Bounding an observable with 2-RDM conditions: 6 electrons in 6 orbitals of carbonyl ylide with its C3–H7 bond stretched to 1.70 Å

Carbonyl ylide (C₂H₄O, SMILES C=[O+][CH2-], with its heavy atoms numbered from the left), with its C3–H7 bond stretched from 1.07 to 1.70 Å. Bond lengths in Å: C1–O, O–C3 1.29; C3–H6 1.08. We keep 6 electrons in 6 localized RHF/6-31G orbitals, and freeze the other 18. Filled in the mean field: 1 = σ(C3–H6), 2 = σ(C3–H7), 3 = p(C1) − p(C3). Empty: 4 = π*(C1–O–C3), 5 = σ*(C3–H7), 6 = σ*(C3–H6).

H = Σ h_pq E_pq + ½ Σ (pq|rs)(E_pq E_rs − δ_qr E_ps), where E_pq = a_p†a_q + b_p†b_q, and a and b annihilate up and down electrons. Our bounds are for this finite model, defined by these rounded integrals, with h_pq = h_qp, (pq|rs) = (qp|rs) = (rs|pq) and all others zero. Repulsion integrals under 10 were replaced by their mean field. All energies are in millihartree.
h11 = −2796, h22 = −2244, h33 = −1838, h44 = −1726, h55 = −1937, h66 = −1822, h12 = −88, h15 = −22, h16 = −254, h25 = −367, h26 = −31, h34 = 433, h56 = −49
(11|11) = 696, (11|22) = 350, (11|33) = 341, (11|44) = 346, (11|55) = 366, (11|66) = 643, (22|22) = 523, (22|33) = 283, (22|44) = 289, (22|55) = 522, (22|66) = 344, (33|33) = 383, (33|44) = 386, (33|55) = 292, (33|66) = 328, (44|44) = 446, (44|55) = 304, (44|66) = 337, (55|55) = 558, (55|66) = 361, (66|66) = 646
(12|12) = 17, (13|13) = 27, (14|14) = 24, (15|15) = 21, (16|16) = 153, (23|23) = 17, (24|24) = 13, (25|25) = 166, (26|26) = 18, (34|34) = 139, (35|35) = 13, (36|36) = 14, (45|45) = 12, (46|46) = 13, (56|56) = 19
(11|12) = −10, (11|15) = −25, (11|16) = 21, (11|25) = 115, (11|26) = 36, (11|34) = −130, (22|12) = 28, (22|15) = 31, (22|16) = 67, (22|25) = 11, (22|26) = −18, (22|34) = −106, (33|16) = 58, (33|25) = 79, (33|56) = −15, (44|16) = 64, (44|25) = 84, (44|56) = −21, (55|12) = 23, (55|15) = 27, (55|16) = 80, (55|26) = −20, (55|34) = −111, (66|12) = −14, (66|15) = −24, (66|16) = −13, (66|25) = 113, (66|26) = 33, (66|34) = −120
(12|15) = 17, (12|16) = 23, (12|25) = 14, (12|34) = −12, (13|14) = −25, (13|23) = 12, (13|24) = −11, (13|36) = 16, (13|46) = −16, (14|23) = −11, (14|24) = 10, (14|36) = −16, (14|46) = 16, (15|16) = 10, (15|56) = 11, (16|25) = 40, (16|26) = −20, (16|34) = −44, (16|56) = −19, (23|24) = −14, (23|35) = 13, (23|45) = −13, (24|35) = −12, (24|45) = 12, (25|34) = −46, (25|56) = −18, (26|56) = 14, (35|45) = −12, (36|46) = −13

We want two-sided bounds on A = E65, the one-electron density matrix element between σ*(C3–H7) and σ*(C3–H6), in the lowest singlet. Which conditions matter for it? The variational 2-RDM (two-electron reduced density matrix) lower bound, or bootstrap, is a semidefinite program. Its unknowns are the one- and two-body moments (expectation values), and it minimizes ⟨H⟩ under conditions that the true state meets. The moments that it finds, the minimizer, need not be those of any state. They can be taken real, and averaged over spin rotations and the changes of orbitals' signs that leave H unchanged. We start with the sum rules ⟨N⟩ = 6, ⟨E_pq N⟩ = 6⟨E_pq⟩ and ⟨S²⟩ = 0, and with ⟨O†O⟩ ≥ 0 for every O that removes two electrons (the P condition), adds two (Q) or moves one (G). To bound A, we minimize ⟨A⟩ or ⟨−A⟩ instead, with the ceiling ⟨H⟩ ≤ −8487.07, which is just above the energy of multireference CISD (up to two electrons moved from 222000 or 220200). We build several such CI states with the help of the exact eigenvector, and pick one with a small error. At each step we try further conditions, going on to larger ones, up to a limit, if none gains much. We shortlist them by their results, and from that list keep the cheapest that narrows the range at least nine tenths as much as the best. Tables also give the gain in the energy bound.

For orbital 1, say, α1 = a1†a1, β1 = b1†b1, α1′ = 1 − α1, n1 = E11, m1 = 2 − n1, S1 is its spin, and z1, s1 and d1 project on zero, single and double occupation. A configuration lists the number of electrons in each orbital. We compare with a trial state, here the lowest singlet eigenvector, at −8488.570. Its main configurations, with their weights rounded down, are 222000 83.6%, 220200 9.8%, 202020 3.7%, 211110 1.0%, 022002 0.57%, 200220 0.49%. Numbers are computed in floating point unless they are called proved. Proved bounds are rounded outwards. Unproved energies and gains can be off by 1 in their last digit, as we round them so that they add up. Working uses the printed numbers, an expectation value given without working uses the unrounded moments, and a 0 may be a small number rounded.

The trial state has ⟨A⟩ = 0.0081. Adding λA to H, made Hermitian, would change its energy by λ⟨A⟩ − ½χλ² to second order, with χ = 0.0569 per hartree. So actual states with a small extra energy g can shift ⟨A⟩ by about √(2χg). P, Q and G bound the energy by −8495.243, which is g = 8.173 below the ceiling, and that suggests a range of ±0.0305. Diagonalizing H + λA for all λ shows that actual singlet states within that g shift it by −0.0302 and +0.0356 at most.

Step 1. The range is −0.0252 to 0.0516, a width of 0.0768. We always look at the end that is further from the trial state's value. Here that is the upper end, the minimizer of ⟨−A⟩. We show a few of the moments, rounded, in units of 10⁻⁴. We mostly pick ones that differ a lot from the trial state's, or that A or a test below depends on.
moment | meaning | trial state | minimizer
n5 | electrons in σ*(C3–H7) | 990 | 1722
m3n4 | holes in orbital 3 times electrons in π*(C1–O–C3) | 4306 | 4537
n4n5 | electrons in π*(C1–O–C3) times electrons in σ*(C3–H7) | 316 | 831
S3·S5 | spin correlation of orbital 3 and σ*(C3–H7) | −11 | −215
E65 | an electron from σ*(C3–H7) to σ*(C3–H6) | 81 | 516
E52² | a pair from σ(C3–H7) to σ*(C3–H7) | −4020 | −4596
E65m2 | an electron from σ*(C3–H7) to σ*(C3–H6), times holes in σ(C3–H7) | 129 | 555
Against the trial state, the minimizer changes the terms of H that move no electrons by +36.97. Among the others, it saves most on moving a pair from σ(C3–H7) to σ*(C3–H7) (−9.56), then an electron from σ*(C3–H7) to σ*(C3–H6) (−7.62), then two electrons from σ(C3–H7) and orbital 3 to π*(C1–O–C3) and σ*(C3–H7) (−5.18).
With K = n4 + n5 + n6 electrons excited, ⟨K(K − 1)⟩/⟨K⟩ would be 1 for double excitations alone. It is 1.16 in the trial state and 1.41 in the minimizer, whose excitations come in larger bunches.

In the first two steps we search separately for broken equations ⟨[H, E_pq]⟩ = 0, and may reserve a numbered test for one of them, even if other kinds of test promise more. To find the other numbered tests, we scan thousands of simple inequalities at the minimizer, and pick a few that it breaks, favouring short ones with a large estimated gain.

(1) An eigenstate's energy doesn't change to first order when σ*(C3–H6) is rotated into σ*(C3–H7), so ⟨[H, E56]⟩ = 0. We write out the commutator's largest terms, with the moments as plain numbers, and add the others last.
⟨[H, E56]⟩ = ⟨−400 E65 + 89 n5 + 148 E52E62 − 178 E65m2 + 148 E62E25 − 89 n6 + 159 n5E65 + …⟩ = −400(0.0516) + 89(0.1722) + 148(−0.0738) − 178(0.0555) + 148(0.0291) − 89(0.0393) + 159(0.0215) + 0.89 ≈ −21, which is impossible.

(2) An odd number of electrons in orbital 3, π*(C1–O–C3) and σ*(C3–H7) leaves a net spin. With Y = m3 − n4 + n5 − 1 and T = S3 + S4 + S5, Y + 2Tz is odd, so its square is at least 1, and averaging over rotations gives 3Y² + 4T² ≥ 3.
⟨Y²⟩ = ⟨1 − m3 + 3 n4 − n5 + 2 z3 + 2 d4 + 2 d5 − 2 m3n4 + 2 m3n5 − 2 n4n5⟩ = 10000 − 2716 + 3(2278) − 1722 + 2(1069) + 2(1065) + 2(630) − 2(4537) + 2(1011) − 2(831) = 9210
⟨T²⟩ = ⟨¾ s3 + ¾ s4 + ¾ s5 + 2 S3·S4 + 2 S3·S5 + 2 S4·S5⟩ = ¾(578) + ¾(148) + ¾(462) + 2(−4) + 2(−215) + 2(−115) = 223
⟨3Y² + 4T² − 3⟩ = 3(9210) + 4(223) − 30000 = −1478, which is impossible. The trial state gives 185.

(3) X = m3 − n4, or 2 less the electrons in orbital 3 and π*(C1–O–C3), takes integer values, so X² ≥ X.
⟨X⟩ = ⟨m3 − n4⟩ = 2716 − 2278 = 438
⟨X²⟩ = ⟨m3 + n4 + 2 z3 + 2 d4 − 2 m3n4⟩ = 2716 + 2278 + 2(1069) + 2(1065) − 2(4537) = 188
⟨½X(X − 1)⟩ = ½(188) − ½(438) = −125, which is impossible. The trial state gives 4.3.

Erdahl's T1 condition is ⟨O†O + OO†⟩ ≥ 0 for any sum O of products of three annihilators. The three-body terms cancel. T2 is like T1, but for products of a creator followed by two annihilators. T2′ extends T2 by letting each of its two squares add its own single annihilators, on any of the same orbitals, to O. Braces limit O to some orbitals. Three sets in braces give the orbitals for each of O's three factors. Doublet or quartet limits O to that spin. We can ask that a few orbitals have a positive reduced density matrix, with only the electron numbers and spins that the other orbitals can complete. Its higher moments are new unknowns, shared with any other condition on those orbitals. The Brillouin conditions are ⟨[H, E_pq]⟩ = 0, which holds in any eigenstate.
A condition's cost is its number of Lagrange multipliers: one for an equation or inequality, and r(r + 1)/2 for each spin block with r rows, which makes 2034 for P, Q and G.
To search for good orbitals for a type of condition, we estimate the gains of many choices for the end that we look at, solve with up to three of the most promising, and list the best for that end. Other candidates may just take the orbitals of a numbered test. In all we solve with 18 conditions, and list 10. From a long list like this one we also drop some at random, but never the best of all for that end.
condition | cost | energy gain | least ⟨A⟩ | greatest ⟨A⟩ | width
(1) alone | 1 | 0.000 | −0.0180 | 0.0427 | 0.0607
(2) alone | 1 | 0.000 | −0.0252 | 0.0505 | 0.0757
(3) alone | 1 | 0.046 | −0.0249 | 0.0492 | 0.0741
(3) for every choice of orbitals | 15 | 0.046 | −0.0249 | 0.0492 | 0.0741
Brillouin conditions | 15 | 0.000 | −0.0159 | 0.0423 | 0.0582
T1 on {2,3,4} | 37 | 0.154 | −0.0245 | 0.0476 | 0.0721
T2′ on {2,3} | 81 | 0.013 | −0.0252 | 0.0512 | 0.0764
density matrix of {3,4,5} | 105 | 0.255 | −0.0243 | 0.0473 | 0.0716
quartet T2 on {2,3,4,5,6}†{3,5}{4,5} | 120 | 0.371 | −0.0246 | 0.0481 | 0.0727
T1 on {2,3,4}{3,4,5}{3,5,6} | 520 | 1.891 | −0.0199 | 0.0426 | 0.0625
The Brillouin conditions close 0% of the energy gap, but 24% of the range. We keep the Brillouin conditions.

Step 2. We look at the upper end, the minimizer of ⟨−A⟩.
moment | meaning | trial state | minimizer
z2 | σ(C3–H7) empty | 434 | 603
m3n4 | holes in orbital 3 times electrons in π*(C1–O–C3) | 4306 | 4518
S3·S5 | spin correlation of orbital 3 and σ*(C3–H7) | −11 | −268
E65 | an electron from σ*(C3–H7) to σ*(C3–H6) | 81 | 423
E52² | a pair from σ(C3–H7) to σ*(C3–H7) | −4020 | −4535
⟨K(K − 1)⟩/⟨K⟩ is 1.38, against 1.16 in the trial state.

(4) This tests the amplitude for moving an electron from orbital 3 to π*(C1–O–C3) with the T1 operators u = a3b3a4 and v = a3a4b4, writing (u,v) for ⟨u†v + vu†⟩.
(u,u) = ⟨α3β3α4 + α3′β3′α4′⟩ = ⟨½ n4 + z3 − ½ m3n4⟩ = ½(2268) + 1067 − ½(4518) = −58, which is already impossible
(v,v) = ⟨α3α4β4 + α3′α4′β4′⟩ = ⟨½ m3 + d4 − ½ m3n4⟩ = ½(2770) + 1052 − ½(4518) = 178
(u,v) = ⟨b4†b3α3′ − b4†b3α4⟩ = ⟨−½ E43n4 + ½ E43m3⟩ = −½(−62) + ½(103) = 82.5
For O = 2u − v, (O,O) = 4(−58) + 178 − 4(82.5) = −384, which is impossible. The trial state gives 10.5.

(5) Let T = S1 + S2 + S3, the spin of σ(C3–H6), σ(C3–H7) and orbital 3, and X = s3 − s1 − s2. If just 3 is singly occupied, X = 1 and a spin is left over, so T² ≥ ¾. Otherwise X ≤ 0. So T² ≥ ¾X.
⟨T² − ¾X⟩ = ⟨(3/2) s1 + (3/2) s2 + 2 S1·S2 + 2 S1·S3 + 2 S2·S3⟩ = (3/2)(21) + (3/2)(132) + 2(6) + 2(−38) + 2(−132) = −98.5, which is impossible. The trial state gives 49.

We solve with 9 conditions, and list 5.
condition | cost | energy gain | least ⟨A⟩ | greatest ⟨A⟩ | width
(4) alone | 1 | 0.083 | −0.0156 | 0.0404 | 0.0560
(5) for every choice of orbitals | 60 | 0.009 | −0.0157 | 0.0420 | 0.0577
T2′ on {1,5,6}†{3}{3,4} | 196 | 0.067 | −0.0154 | 0.0396 | 0.0550
T1 on {2,3,4,5} | 220 | 1.865 | −0.0139 | 0.0362 | 0.0501
doublet T1 on {3,4}{2,3,6}{3,4,5} | 231 | 1.468 | −0.0145 | 0.0361 | 0.0506
We keep T1 on {2,3,4,5}.

Step 3. We look at the upper end, the minimizer of ⟨−A⟩.
moment | meaning | trial state | minimizer
m2 | holes in σ(C3–H7) | 994 | 1322
n5 | electrons in σ*(C3–H7) | 990 | 1505
z1 | σ(C3–H6) empty | 73 | 153
E65 | an electron from σ*(C3–H7) to σ*(C3–H6) | 81 | 362
E52² | a pair from σ(C3–H7) to σ*(C3–H7) | −4020 | −4554

(6) W = S1·S3 − 2 S1·S4 vanishes unless σ(C3–H6) has an unpaired electron. If only orbital 3 has one too, W ≥ −¾, and if only 4 has, W ≥ −½. If both have, W is −¼ in the quartet and ¼ ± ½√7 in the doublets. So, rounding down, W ≥ −(9/8) s1.
⟨(9/8) s1 + S1·S3 − 2 S1·S4⟩ = (9/8)(19) + (−23) − 2(25) ≈ −52, which is impossible. The trial state gives 28.2.

(7) The spin of σ(C3–H6) can't pair fully with orbital 3 and σ*(C3–H7) at once. They have spin j ≤ 1, and its product with a spin ½ is at least −(j + 1)/2. So S1·(S3 + S5) ≥ −s1.
⟨s1 + S1·S3 + S1·S5⟩ = 19 + (−23) + (−24) = −28, which is impossible. The trial state gives 22.9.

A triangle inequality says that the probabilities of an occupation pattern on three spin orbitals and of its opposite have a nonnegative sum.
We solve with 21 conditions, and list 10.
condition | cost | energy gain | least ⟨A⟩ | greatest ⟨A⟩ | width
(6) alone | 1 | 0.073 | −0.0139 | 0.0358 | 0.0497
density matrix of {1,3,5} | 105 | 0.092 | −0.0137 | 0.0359 | 0.0496
density matrix of {1,3,4} | 105 | 0.180 | −0.0137 | 0.0349 | 0.0486
density matrices of {1,2,4}, {1,5,6} and {4,5,6} | 315 | 0.578 | −0.0118 | 0.0341 | 0.0459
all triangle inequalities | 440 | 0.101 | −0.0138 | 0.0359 | 0.0497
quartet T2 on {1,3,5,6}†{1,4,5,6}{2,4,5,6} | 820 | 1.246 | −0.0101 | 0.0320 | 0.0421
quartet T2 on {1,2,3,5,6} | 1275 | 1.019 | −0.0102 | 0.0317 | 0.0419
density matrices of {1,2,5,6} and {1,3,4,6} | 1720 | 3.150 | −0.0050 | 0.0266 | 0.0316
T2 on {1,2,5,6}†{1,2,5}{1,2,5,6} | 2130 | 0.971 | −0.0098 | 0.0325 | 0.0423
all of T1 | 2695 | 3.370 | −0.0045 | 0.0254 | 0.0299
We keep the density matrices of {1,2,5,6} and {1,3,4,6}.

Step 4. We look at the upper end, the minimizer of ⟨−A⟩.
moment | meaning | trial state | minimizer
m2 | holes in σ(C3–H7) | 994 | 1288
n5 | electrons in σ*(C3–H7) | 990 | 1319
z2 | σ(C3–H7) empty | 434 | 570
E65 | an electron from σ*(C3–H7) to σ*(C3–H6) | 81 | 266
E52² | a pair from σ(C3–H7) to σ*(C3–H7) | −4020 | −4474

(8) This tests the amplitude for moving an electron from σ(C3–H6) to σ(C3–H7) with the T2 operators u = b2†a2a3, v = b1†a2a3 and w = b3†a1a2.
(u,u) = ⟨α2β2′α3 + α2′β2α3′⟩ = ⟨½ m2 − z2 + ⅔ S2·S3⟩ = 9
(v,v) = ⟨β1′α2α3 + β1α2′α3′⟩ = ⟨½ m1 − ¼ m1m2 − ¼ m1m3 + ¼ m2m3 + ⅓ S1·S2 + ⅓ S1·S3 + ⅓ S2·S3⟩ = 136
(w,w) = ⟨α1α2β3′ + α1′α2′β3⟩ = ⟨½ m3 + ¼ m1m2 − ¼ m1m3 − ¼ m2m3 + ⅓ S1·S2 + ⅓ S1·S3 + ⅓ S2·S3⟩ = 991
(u,v) = ⟨−b2†b1 + b2†b1α2′ + b2†b1α3′⟩ = ⟨−½ E21 + ½ m2E21 + ⅓ E21m3 − ⅙ E23E31⟩ = −52
(u,w) = ⟨a3†b3†b2a1⟩ = ⟨½ E31E32⟩ = 51
(v,w) = ⟨a3†b3†b1a1⟩ = ⟨½ E31²⟩ = 53
For O = 15u + 5v − w, (O,O) = 225(9) + 25(136) + 991 + 150(−52) − 30(51) − 10(53) = −3444, which is impossible. The trial state gives 4407.

The stability condition is ⟨[O†, [H, O]]⟩ ≥ 0 for every combination O of the E_pq, which keeps N and S and so can't lower the energy.
We solve with 18 conditions, and list 10.
condition | cost | energy gain | least ⟨A⟩ | greatest ⟨A⟩ | width
T2 on {1,2,3}†{2}{1,3} | 99 | 0.005 | −0.0050 | 0.0263 | 0.0313
(8) for every choice of orbitals | 120 | 0.002 | −0.0050 | 0.0263 | 0.0313
quartet T2 on {1,2,3,4} | 300 | 0.067 | −0.0048 | 0.0259 | 0.0307
all triangle inequalities | 440 | 0.000 | −0.0050 | 0.0266 | 0.0316
doublet T1 on {3,4}{1,2,3}{3,4,5,6} | 528 | 0.222 | −0.0046 | 0.0252 | 0.0298
stability condition | 666 | 0.000 | −0.0050 | 0.0266 | 0.0316
doublet T1 | 2485 | 0.732 | −0.0034 | 0.0226 | 0.0260
all of T1 | 2695 | 0.732 | −0.0034 | 0.0226 | 0.0260
quartet T2 on {1,2,4,5,6}†{1,3,4,5,6}{2,3,4,5,6} | 2850 | 0.625 | −0.0037 | 0.0233 | 0.0270
T2′ on {2,3,4,5,6}†{3,4}{1,2,3,4,5} | 4908 | 0.737 | −0.0034 | 0.0235 | 0.0269
We keep doublet T1.

For comparison, we add whole conditions to P, Q and G in place of ours.
condition | cost | energy gap | width | width with the Brillouin conditions too
all of T1 | 2695 | 1.438 | 0.0398 | 0.0299
all of T2′ | 30201 | 0.257 | 0.0290 | 0.0212

For the conditions that we kept, the Lagrange multipliers write A and −A as constants plus terms with nonnegative expectation values (sum-of-squares certificates, too long to print). Rounding them and the trial state, checking in exact arithmetic and rounding the result outwards proves −0.0035 ≤ ⟨A⟩ ≤ 0.0227.